Weighted cluster bounds for the spinless t–V model on the two-leg ladder at n = 1/4

Spinless fermions move on an infinite one-dimensional lattice with sites A and B in each cell. Each cell's bonds, with the far end's cell offset in brackets, are of two types:
  α (legs): A–A(1), B–B(1), with t = 1, V = 0.5
  β (rungs): A–B, with t = 0.7, V = 0.35
Each site has three bonds.

  H = Σ_bonds [−t T_ij + V n_i n_j],

with T_ij = c†_i c_j + h.c. and n_i = c†_i c_i. There are n = 1/4 fermions per site, or 1/2 per cell, and e is the ground-state energy per site. How well do clusters of 2 to 14 sites bound e from below?

Bounds are rounded outwards (lower ones down, upper ones up), and a tiny safety margin can shift even round values. Unless stated otherwise, gaps and percentages come from the printed numbers.

Single bonds. Sharing each site's terms equally among its bonds writes H − μ Σ n_i, with μ = −3, as a sum of two-site operators h.
  α, 2 per cell: h = −T_12 + 0.5 n_1 n_2 + (n_1 + n_2). With N = 0 to 2 fermions the lowest levels are 0, 0 and 2.5.
  β, 1 per cell: h = −0.7 T_12 + 0.35 n_1 n_2 + (n_1 + n_2). The levels are 0, 0.3 and 2.35.
A cell has ⟨Σ n_i⟩ = 0.5, so e ≥ [2 × (0) + 0 − 3 × 0.5]/2 = −0.7500.

Upper bounds come from trial states. Uncorrelated sites, filled at random, have energy 27/640. A Hartree–Fock state with about equal densities on all sites gives e ≤ −0.4882. Matrix-product states of bond dimension 16, 40 and 100 give e ≤ −0.4883, −0.4894 and −0.4896. A gap is the distance from a lower bound to −0.4896, relative to the energy 27/640 + 0.4896 ≈ 0.5318 gained over the uncorrelated sites.

Anderson's clusters. Averaging a ground state over the lattice's symmetries keeps its energy and gives equivalent terms equal means. All sites are equivalent. So if a cluster operator h has the same total coefficient, for each type of term, as one cell of H − μ Σ n_i, then 2e − 0.5μ = ⟨h⟩, which is at least the lowest level λ of h over all sectors of particle number. Each bound has its own best μ, and a cluster's means refer to a mixture of the lowest states of h with the right density. The table gives the lower bound on e when each total is shared equally, and when the shares are optimized. Sites are named by position, so B1 is site B of cell 1.
row | sites | shape | bonds | largest sector | equal weights | optimized | gap | seconds
(a) | A0 B0 A1 | path | 1α 1β | 3 | −0.7947 | −0.6751 | 35% | <0.1
(b) | A0 B0 A1 B1 | 4-ring | 2α 2β | 6 | −0.6751 | −0.6751 | 35% | <0.1
(c) | A0 A1 B1 A2 | star | 2α 1β | 6 | −0.7890 | −0.6751 | 35% | <0.1
(d) | A0 B0 A1 B1 A2 | 4-ring, one dangling site | 3α 2β | 10 | −0.6288 | −0.6032 | 21% | <0.1
(e) | A0 B0 A1 B1 A2 B2 | two 4-rings | 4α 3β | 20 | −0.5782 | −0.5491 | 11% | <0.1
(f) | A0 B0 A1 B1 A2 B2 A3 | two 4-rings, one dangling site | 5α 3β | 35 | −0.5671 | −0.5296 | 7.5% | 0.2
(g) | A0 B0 A1 B1 A2 B2 A3 B3 | three 4-rings | 6α 4β | 70 | −0.5367 | −0.5164 | 5.0% | 0.1
(h) | A0 B0 A1 B1 A2 B2 A3 B3 A4 | three 4-rings, one dangling site | 7α 4β | 126 | −0.5506 | −0.5164 | 5.0% | 0.4
(i) | A0 B0 A1 B1 A2 B2 A3 B3 A4 B4 | four 4-rings | 8α 5β | 252 | −0.5402 | −0.5141 | 4.6% | 0.3
(j) | A0 B0 A1 B1 A2 B2 A3 B3 A4 B4 A5 B5 | five 4-rings | 10α 6β | 924 | −0.5283 | −0.5032 | 2.6% | 0.8
(k) | A0 B0 A1 B1 A2 B2 A3 B3 A4 B4 A5 B5 A6 B6 | six 4-rings | 12α 7β | 3432 | −0.5223 | −0.5016 | 2.3% | 3
With equal weights (h) and (i) each lose to some smaller cluster. Optimized, (g) with 8 sites beats every equal-weight row.

Number the sites as listed, from 1. Row (a) has bonds α 13, β 12. Its optimized weights, at μ = −2.7, round to
  h = −2 T_13 − 0.7 T_12 + n_1 n_3 + 0.35 n_1 n_2 + 2.7 n_1 + 0.7 n_2 + 2 n_3.
With 0, 1, 2, … fermions the lowest levels are about 0.000, 0.000, 1.09, 6.75. The proved minimum gives e ≥ [−0.0001 − 2.7 × 0.5]/2 ≥ −0.6751.

Row (d) has bonds α 13 24 35, β 12 34. Its optimized weights, at μ = −1.16, round to
  h = −0.21 T_13 − 0.56 T_24 − 1.23 T_35 − 0.23 T_12 − 0.47 T_34 + 0.99 n_1 n_3 + 0.13 n_2 n_4 − 0.12 n_3 n_5 + 0.35 n_3 n_4 − 0.25 n_1 + 0.33 n_2 + 1.14 n_3 + 0.33 n_4 + 0.77 n_5.
The levels are about 0.00, −0.626, −0.628, −0.49, 0.57, 3.67. The proved minimum gives e ≥ [−0.6281 − 1.16 × 0.5]/2 ≥ −0.6041. A separate certificate, not shown, has less rounded coefficients, and its own minimum over all particle numbers gives −0.6032.

Row (e) has bonds α 13 24 35 46, β 12 34 56. Its optimized weights, at μ = −1.19, round to
  h = −2(T_13 + T_24 + T_35 + T_46)/4 − 0.47(T_12 + T_56)/2 − 0.23 T_34 + (n_1 n_3 + n_2 n_4 + n_3 n_5 + n_4 n_6)/4 + 0.15(n_1 n_2 + n_5 n_6)/2 + 0.2 n_3 n_4 + 0.96(n_1 + n_2 + n_5 + n_6)/4 + 1.42(n_3 + n_4)/2.
The levels are about 0.00, −0.503, −0.503, −0.40, 0.22, 1.69, 3.73. The proved minimum gives e ≥ [−0.5035 − 1.19 × 0.5]/2 ≥ −0.5493. A separate certificate with less rounded coefficients gives −0.5491.

Row (g) has bonds α 13 24 35 46 57 68, β 12 34 56 78. In its certificate, at μ = −1.12, h is the sum over rows of the coefficient times the average of the operators.
operators | equal share | mean at equal shares (uncertified) | optimized coefficient, rounded
T_ij on α bonds, total −2:
  T_13, T_24, T_57, T_68 | 2/3 | 0.45 | −1.03
  T_35, T_46 | 1/3 | 0.21 | −0.97
T_ij on β bonds, total −0.7:
  T_12, T_78 | 1/2 | 0.52 | −0.19
  T_34, T_56 | 1/2 | 0.48 | −0.51
n_i n_j on α bonds, total 1:
  n_1 n_3, n_2 n_4, n_5 n_7, n_6 n_8 | 2/3 | 0.01 | 0.69
  n_3 n_5, n_4 n_6 | 1/3 | 0.04 | 0.31
n_i n_j on β bonds, total 0.35:
  n_1 n_2, n_7 n_8 | 1/2 | 0.00 | −0.15
  n_3 n_4, n_5 n_6 | 1/2 | 0.00 | 0.5
n_i, total 2.24:
  n_1, n_2, n_7, n_8 | 1/2 | 0.26 | 0.7
  n_3, n_4, n_5, n_6 | 1/2 | 0.24 | 1.54
The levels are about 0.00, −0.475, −0.473, −0.472, −0.27, 0.03, 0.69, 1.84, 3.59. The proved minimum gives e ≥ [−0.4746 − 1.12 × 0.5]/2 = −0.5173. A separate certificate with less rounded coefficients gives −0.5164. Equal weights let ⟨T_13⟩ exceed ⟨T_35⟩ by 0.24, and the optimum brings both to about 0.39.

Reweighting (g) gains 0.0203, or 43% of its gap at equal weights. By the unrounded bounds of separate runs, reweighting only n_i n_j gives 36% of that gain, only T_ij gives 23% and only n_i gives 2%. Reweighting all but n_i n_j gives 89%, all but T_ij gives 53% and all but n_i gives 84%.

The gap 0.0268 of (g) splits among the terms of H by the difference of their uncertified means:
term | coefficient per site | mean in the bound | in the best trial state | part of the gap
T_ij on α bonds | −1 | 0.3907 | 0.3917 | −0.0010
T_ij on β bonds | −0.35 | 0.3957 | 0.3238 | 0.0252
n_i n_j on α bonds | 0.5 | 0.0193 | 0.0197 | 0.0002
n_i n_j on β bonds | 0.175 | 0.0182 | 0.0317 | 0.0024

Result: −0.5016 ≤ e ≤ −0.4896, a gap of 2.3%. The lower bound comes from row (k), by a separate certificate that is not shown.